Two fermions and an impurity in a one-dimensional trap

Two identical fermions A of mass 1 and an atom B of mass 1 move on a continuous line, each in a harmonic trap with ħ = ω = 1. Pairs repel by gδ(x − x′), with g(AB) = 2. E is the third level of odd parity of the internal motion, without the centre of mass's ½.

Bounds are rounded outwards (lower ones down, upper ones up); a tiny safety margin can shift even round values. Gaps come from the printed numbers.

In mass-scaled coordinates this is a plane oscillator, where a pair of reduced mass μ makes a δ line of strength γ = g√μ: 2√(1/2) = 1.4142 for AB. Each ordering fills a wedge of angle φ, with cos²φ = (1/2) × (1/2)/1² = 1/4 (60.00°) for AAB and cos²φ = (1/2) × (1/2)/1² = 1/4 (60.00°) for ABA. Free levels are 2, 4, 4, 6, 6, 6, 8, 8, …, and hard cores on all three pairs give 3 + 180°/60.00° in AAB, so 4 ≤ E ≤ 6.

In the free states with (2, 1) and (0, 3) quanta along and across AA, √π V = 2 × 1.4142 × [[21/128, 0.2842], [0.2842, 63/128]] ≈ [[0.464, 0.804], [0.804, 1.392]], with eigenvalues 0 and 1.856, so first order estimates 4 + 1.856/√π = 5.047.

Weinstein weakens each line by letting it act on only n Hermite modes. With G their free resolvent, each negative eigenvalue of 1/γ + G(ε) is a level lifted above ε. Take ε = 4.17 and the mode x exp(−x²/2), which leaves 2.67 for the motion across. On one line G = Γ(−1.085)/2Γ(−0.585) = −1.5690. Between lines whose directions differ by θ, √π G = Σⱼ C(2j, j) 4⁻ʲ cos²ʲ⁻¹θ (cos²θ − 2j sin²θ)/(2j + 2 − ε):
AB and the other AB, θ = 180° − 60.00°: −√(1/4) × [−1/2.17 + (5/8)/0.17 − (33/128)/1.83 − (85/1024)/3.83 − 0.0246/5.83 + …], so the whole series gives G = −0.8597.
On the normalized difference of the AB modes, 1/γ + G = 0.7071 − 1.5690 + 0.8597 ≈ −0.0022. Of three free levels under 4.17, two can stay, so E ≥ 4.17. At 4.22, 0.151 lifts zero of three, too few.

Rayleigh–Ritz with polynomials in each wedge's polar coordinates gives upper bounds. Gaps are relative to the shift from 4, about 0.736.
n | trial functions | lower | upper | gap | time
1 | hard cores | 4.17 | 6.00 | 249% | 20 ms
2 | 12 | 4.72 | 5.42 | 95% | 20 ms
4 | 40 | 4.73496 | 4.73567 | 0.096% | 30 ms
8 | 84 | 4.735559 | 4.735638 | 0.011% | 40 ms
16 | 180 | 4.735626 | 4.735638 | 0.0016% | 70 ms
32 | 288 | 4.7356359 | 4.7356377 | 0.00024% | 0.13 s
So 4.7356359 ≤ E ≤ 4.7356377.

The same methods enclose the other low levels of this symmetry.
level | free | bounds (lower at n = 8) | all cores hard
lowest | 2 | [2.825504, 2.825530] | 1 + 180°/60.00° ≈ 4.000 in AAB
second | 4 | [4.000000, 4.000001] | 1 + 180°/60.00° ≈ 4.000 in ABA
fourth | 6 | [6.000000, 6.000001] | 3 + 180°/60.00° ≈ 6.000 in ABA
fifth | 6 | [6.427553, 6.427557] | 1 + 360°/60.00° ≈ 7.000 in AAB
sixth | 6 | [6.67661, 6.67679] | 5 + 180°/60.00° ≈ 8.000 in AAB

Scaling all couplings:
g(AB) | lower at n = 16 | upper
0.2 | 4.1006615 | 4.1006617
1 | 4.4338886 | 4.4338912
4 | 5.114173 | 5.114205
20 | 5.768015 | 5.768066